Weighted cluster bounds for the extended Hubbard model on a chain with triangles, 8-rings and five sites per cell at n = 1

Spin-½ electrons move on an infinite one-dimensional lattice with sites A, B, C, D and E in each cell. Each cell's bonds, with the far end's cell offset in brackets, are of four types:
  α: A–B, B–E
  β: A–E
  γ: C–E, A–C(1)
  δ: C–D(1), D–C(1)
Coordination numbers are 3 for A and E, 2 for B and D, and 4 for C.

  H = Σ_bonds [−t T_ij + V q_i q_j] + Σ_sites (U/2) q_i²,

with T_ij = Σ_σ (c†_iσ c_jσ + h.c.) and q_i = n_i − 1. Here t = 1, V = 3 and U = 4. There is n = 1 electron per site, and e is the ground-state energy per site. How well do clusters of 2 to 8 sites bound e from below?

Bounds are rounded outwards (lower ones down, upper ones up), and levels are rounded down unless marked “about”. Unless stated otherwise, gaps and percentages come from the printed numbers.

Single bonds. Sharing each site's terms equally among its bonds writes H as a sum of two-site operators h.
  α, 2 per cell (1 = A, 2 = B): h = −T_12 + 3 q_1 q_2 + (2/3) q_1² + q_2². With N = 0 to 4 electrons the lowest levels are 14/3, 5/6 − (1/6)√37 ≥ −0.1805, −2/3 − (2/3)√10 ≥ −2.7749, 5/6 − (1/6)√37 ≥ −0.1805 and 14/3.
  β, 1 per cell (1 = A, 2 = E): h = −T_12 + 3 q_1 q_2 + (2/3)(q_1² + q_2²). The levels are 13/3, −1/3, −3, −1/3 and 13/3.
  γ, 2 per cell (1 = C, 2 = E): h = −T_12 + 3 q_1 q_2 + 0.5 q_1² + (2/3) q_2². The levels are 25/6, 7/12 − (1/12)√145 ≥ −0.4202, −11/12 − (1/12)√697 ≥ −3.1168, 7/12 − (1/12)√145 ≥ −0.4202 and 25/6.
  δ, 2 per cell (1 = C, 2 = D): h = −T_12 + 3 q_1 q_2 + 0.5 q_1² + q_2². The levels are 4.5, 0.75 − 0.25√17 ≥ −0.2808, −0.75 − 0.25√73 ≥ −2.8861, 0.75 − 0.25√17 ≥ −0.2808 and 4.5.
The minima add, so e ≥ [2 × (−2.7749) − 3 + 2 × (−3.1168) + 2 × (−2.8861)]/5 ≥ −4.1112.

Upper bounds come from trial states. Uncorrelated sites, filled at random so as to minimize just the on-site terms, have energy 0. A Hartree–Fock state in a doubled cell (local spins up to 0.41, hardly any net spin, densities that differ by up to 1.93 on equivalent sites) gives e ≤ −1.7405. Matrix-product states of bond dimension 16, 40 and 100 give e ≤ −1.7399, −1.7431 and −1.7433. A gap is the distance from a lower bound to −1.7433, relative to the energy 1.7433 gained over the uncorrelated sites.

Anderson's clusters. Averaging a ground state over the lattice's symmetries keeps its energy and gives equivalent terms equal means. The equivalent sites are A ~ E. So if a cluster operator h has the same total coefficient, for each type of term, as one cell of H − μ Σ q_i, then 5e = ⟨h⟩, which is at least the lowest level λ of h over all sectors of particle number and Sᶻ. Each bound has its own best μ, and a cluster's means refer to a mixture of the lowest states of h with the right density. Several clusters (I, II, …) may share h, and then their λ add. In equal sharing, each of them counts once for every symmetric copy that it has per cell. The table gives the lower bound on e when each total is shared equally, and when the shares are optimized. Sites are named by position, so B1 is site B of cell 1.
row | sites | shape | bonds | largest sector | equal weights | optimized | gap | seconds
(a) | A0 B0 E0; A0 D0 C1 | triangle; path | 2α 1β; 1γ 1δ | 9 | −2.2551 | −2.1641 | 24% | 0.1
(b) | A0 B0 C0 E0; A0 B0 D0 C1 | triangle, one dangling site; path | 2α 1β 1γ; 1α 1γ 1δ | 36 | −2.3953 | −2.0439 | 17% | 0.3
(c) | A0 B0 C0 E0; C0 D1 C2 D3 | triangle, one dangling site; path | 2α 1β 1γ; 3δ | 36 | −2.3267 | −2.0388 | 17% | 0.3
(d) | A0 B0 C0 E0 D1 | triangle, two dangling sites | 2α 1β 1γ 1δ | 100 | −2.0764 | −2.0069 | 15% | 0.2
(e) | A0 B0 C0 D0 E0 C1 | triangle, three dangling sites | 2α 1β 2γ 1δ | 400 | −2.1064 | −1.9694 | 13% | 0.5
(f) | A0 B0 C0 D0 E0 C1 D1 | triangle, four dangling sites | 2α 1β 2γ 2δ | 1225 | −1.9557 | −1.9557 | 12% | 0.3
(g) | A0 B0 C0 E0 C1 D1 C2 | triangle, four dangling sites | 2α 1β 2γ 2δ | 1225 | −1.9560 | −1.8833 | 8.0% | 2
(h) | A0 B0 D0 E0 A1 B1 C1 E1 | two triangles, one dangling site | 4α 2β 2γ 1δ | 4900 | −2.0013 | −1.9087 | 9.5% | 9
(i) | A0 B0 C0 D0 E0 C1 E1 D2 | triangle, five dangling sites | 2α 1β 3γ 2δ | 4900 | −1.8293 | −1.7688 | 1.5% | 10
With equal weights (b), (c), (e) and (h) each lose to some smaller cluster. At equal size, optimized (i) beats (h) despite having fewer bonds.

Number the sites as listed, from 1. Row (a) has bonds α 12 23, β 13 in I and γ 13, δ 23 in II. Its optimized weights, at μ = 0.27, round to
  h on I = −2(T_12 + T_23)/2 − T_13 − 0.26(q_1² + q_3²)/2 + 2 q_2² + 6(q_1 q_2 + q_2 q_3)/2 + 3 q_1 q_3 − 0.6(q_1 + q_3)/2 − 0.27 q_2.
  h on II = −2 T_13 − 2 T_23 + 4.26 q_1² + 2 q_3² + 2 q_2² + 6 q_1 q_3 + 6 q_2 q_3 + 0.06 q_1 − 0.27 q_3 − 0.27 q_2.
With 0, 1, 2, … electrons the lowest levels are about 11.61, 2.37, −3.96, −4.894, −3.18, 1.60, 9.87 on I; 20.74, 5.18, −5.926, −5.926, −5.925, 4.67, 19.78 on II. The proved minima give e ≥ [−4.8945 − 5.9265]/5 = −2.1642. A separate certificate, not shown, has less rounded coefficients, and its own minima over all particle numbers give −2.1641.

Row (d) has bonds α 12 24, β 14, γ 34, δ 35. In its certificate, at μ = 0.23, h is the sum over rows of the coefficient times the average of the operators.
operators | equal share | mean at equal shares (uncertified) | optimized coefficient, rounded
T_ij on α bonds, total −2:
  T_12 | 1/2 | 0.82 | −0.78
  T_24 | 1/2 | 0.71 | −1.22
q_i² on A and E, total 4:
  q_1² | 1/2 | 0.45 | 1.49
  q_4² | 1/2 | 0.82 | 2.51
q_i q_j on α bonds, total 6:
  q_1 q_2 | 1/2 | −0.03 | 4.07
  q_2 q_4 | 1/2 | −0.40 | 1.93
q_i on A and E, total −0.46:
  q_1 | 1/2 | 0.41 | −0.19
  q_4 | 1/2 | −0.76 | −0.27
The terms that leave no choice add −T_14 − 2 T_34 − 2 T_35 + 2 q_2² + 2 q_3² + 2 q_5² + 3 q_1 q_4 + 6 q_3 q_4 + 6 q_3 q_5 − 0.23 q_2 − 0.23 q_3 − 0.23 q_5.
The levels are about 32.15, 15.74, 3.90, −4.37, −10.035, −10.034, −10.029, −5.00, 2.72, 13.95, 29.85. The proved minimum gives e ≥ −10.0347/5 ≥ −2.0070. A separate certificate with less rounded coefficients gives −2.0069. Equal weights let ⟨q_1⟩ exceed ⟨q_4⟩ by 1.17, and the optimum brings both to about −0.09.

Reweighting (d) gains 0.0695, or 21% of its gap at equal weights. By the unrounded bounds of separate runs, reweighting only q_i² gives 83% of that gain, only q_i q_j gives 62%, only q_i gives 24% and only T_ij gives 1%. Reweighting all but q_i² gives 95%, all but q_i q_j gives 93%, all but q_i gives 98% and all but T_ij gives 88%.

The gap 0.2636 of (d) splits among the terms of H by the difference of their uncertified means:
term | coefficient per site | mean in the bound | in the best trial state | part of the gap
T_ij on α bonds | −0.4 | 0.58580 | 0.59251 | −0.0027
T_ij on β bonds | −0.2 | 1.07579 | 0.65741 | 0.0837
T_ij on γ bonds | −0.4 | 0.66548 | 0.33593 | 0.1318
T_ij on δ bonds | −0.4 | 1.20629 | 0.38268 | 0.3294
q_i² on A and E | 0.8 | 0.72968 | 0.83563 | 0.0848
q_i² on B | 0.4 | 0.22409 | 0.15918 | −0.0260
q_i² on C | 0.4 | 0.78505 | 0.93182 | 0.0587
q_i² on D | 0.4 | 0.80775 | 0.96147 | 0.0615
q_i q_j on α bonds | 1.2 | −0.10500 | −0.07905 | 0.0311
q_i q_j on β bonds | 0.6 | −0.58998 | −0.74119 | −0.0907
q_i q_j on γ bonds | 1.2 | −0.60775 | −0.78622 | −0.2142
q_i q_j on δ bonds | 1.2 | −0.75820 | −0.91156 | −0.1840
These approximate parts add up to 0.2634.

Result: −1.7688 ≤ e ≤ −1.7433, a gap of 1.5%. The lower bound comes from row (i), by a separate certificate that is not shown.